Do 4pσ and 5gσ cross in NLi⁹⁺?

An electron in ℝ³ has H = −½Δ − 7/r_A − 3/r_B in atomic units, with A and B fixed R apart. In ξ = (r_A+r_B)/R and η = (r_B−r_A)/R, the level 4pσ has axial angular momentum m = 0, 2 nodes in ξ and one node in η, and 5gσ has m = 0, no node in ξ and 4 nodes in η (the names are those of the united atom). Are their energies E(R) ever equal?

Bounds are rounded outwards (lower ones down, upper ones up). The column "apart by at least" and the percentage come from the printed bounds.

4pσ starts from charge 10's 4p as −25/8 − (35/8)R². 3sσ and 4pσ never cross, so at large R they end at −49/18 (n = 3 on A) and −49/32 (n = 4 on A), 4pσ with parabolic numbers n₁ = 2, n₂ = 1. There it is about −49/32 − 3/R + 18/(7R²).
5gσ starts from charge 10's 5g as −2 − (8/165)R². 1sσ, 2pσ, 3dσ, 4fσ and 5gσ never cross, so at large R they end at −49/2 (n = 1 on A), −49/8 (n = 2 on A), −9/2 (n = 1 on B), −49/18 (n = 3 on A) and −49/32 (n = 4 on A), 5gσ with parabolic numbers n₁ = 0, n₂ = 3. There it is about −49/32 − 3/R − 54/(7R²).
These series put 4pσ lower at small R and 5gσ lower at large R.

With E = −2p²/R², 2r_Ar_B(H−E) is the sum of X = −∂(ξ²−1)∂ + p²(ξ²−1) − 10Rξ on ξ > 1 and Y = −∂(1−η²)∂ + p²(1−η²) − 4Rη on |η| < 1. 4pσ pairs X's third eigenvalue α with Y's second β, and 5gσ the lowest with the fifth. As α + β grows with p and vanishes at the level, a level is above a trial energy exactly when its α + β > 0 there. On Laguerre and Legendre series, X and Y are diagonal plus a sum of squares. Dropping the squares beyond a cut gives exact floors under α and β, and zeroing the coefficients beyond it gives ceilings.
At R = 2 and p = 2.2, 4pσ has α ≤ −6.5 and β ≤ 5.8, so α + β ≤ −0.7; 5gσ has α ≥ −22.0 and β ≥ 22.8, so α + β ≥ 0.8. So 4pσ < −2(2.2/2)² < 5gσ.
At R = 3 and p = 3.4, 4pσ has α ≥ −5 and β ≥ 8, so α + β ≥ 3; 5gσ has α ≤ −27.9 and β ≤ 26.8, so α + β ≤ −1.1. So 5gσ < −2(3.4/3)² < 4pσ.
Hence they cross between 2 and 3. At 3, cuts at N Laguerre and L Legendre terms give:
N | L | 5gσ | 4pσ | apart by at least | time
4 | 6 | [−3.12, −2.60] | [−2.31, −2.25] | 0.29 | 6 ms
4 | 8 | [−2.835, −2.778] | [−2.266, −2.261] | 0.512 | 6 ms

Bisecting [2, 3], with cuts that enclose each level to 1/30 of their difference before rounding:
R | 4pσ | 5gσ | lower | N, L (each the larger of the two levels')
2.5 | [−2.37, −2.36] | [−2.54, −2.52] | 5gσ | 4, 9
2.2 | [−2.443, −2.441] | [−2.372, −2.370] | 4pσ | 5, 9
2.4 | [−2.391, −2.388] | [−2.476, −2.474] | 5gσ | 5, 9
2.3 | [−2.4145, −2.4143] | [−2.4215, −2.4213] | 5gσ | 5, 10
2.25 | [−2.429, −2.427] | [−2.397, −2.395] | 4pσ | 5, 9
2.28 | [−2.4198, −2.4196] | [−2.4111, −2.4109] | 4pσ | 5, 10
2.29 | [−2.41701, −2.41699] | [−2.41618, −2.41615] | 4pσ | 5, 10
2.295 | [−2.4158, −2.4156] | [−2.4189, −2.4187] | 5gσ | 5, 10
A crossing lies in [2.29, 2.295], a range of 0.22%. The product RE falls as R grows, by the virial theorem, so the energy there is between 2.295×(−2.4157)/2.29 ≥ −2.4210 and 2.29×(−2.4169)/2.295 ≤ −2.4116, using long cuts for 4pσ's floor at 2.295 and its ceiling at 2.29.

There, uncertified, 4pσ has kinetic energy 1.81, ⟨ξ⟩ = 1.95 and ⟨η⟩ = 0.33 in its eigenfunctions of X and Y, and 5gσ has 3.61, 1.59 and −0.11, so the slopes differ by 1.80/2.29 ≈ 0.79. Both have m = 0, yet the non-crossing rule fails, because α is a further conserved quantity: about −6.46 for 4pσ and −23.7 for 5gσ.

Since RE falls, on a stretch [x, y] the difference 4pσ − 5gσ is at least (y × 4pσ's floor at y − x × 5gσ's ceiling at x)/y:
on [4.3, 6], (4.3×2.95 − 6×1.96)/6 ≥ 0.154;
on [3.2, 4.3], (3.2×2.85 − 4.3×2.09)/4.3 ≥ 0.0309;
on [3, 3.2], (3×2.78 − 3.2×2.23)/3.2 ≥ 0.376.
That excludes a crossing from 3 to 6.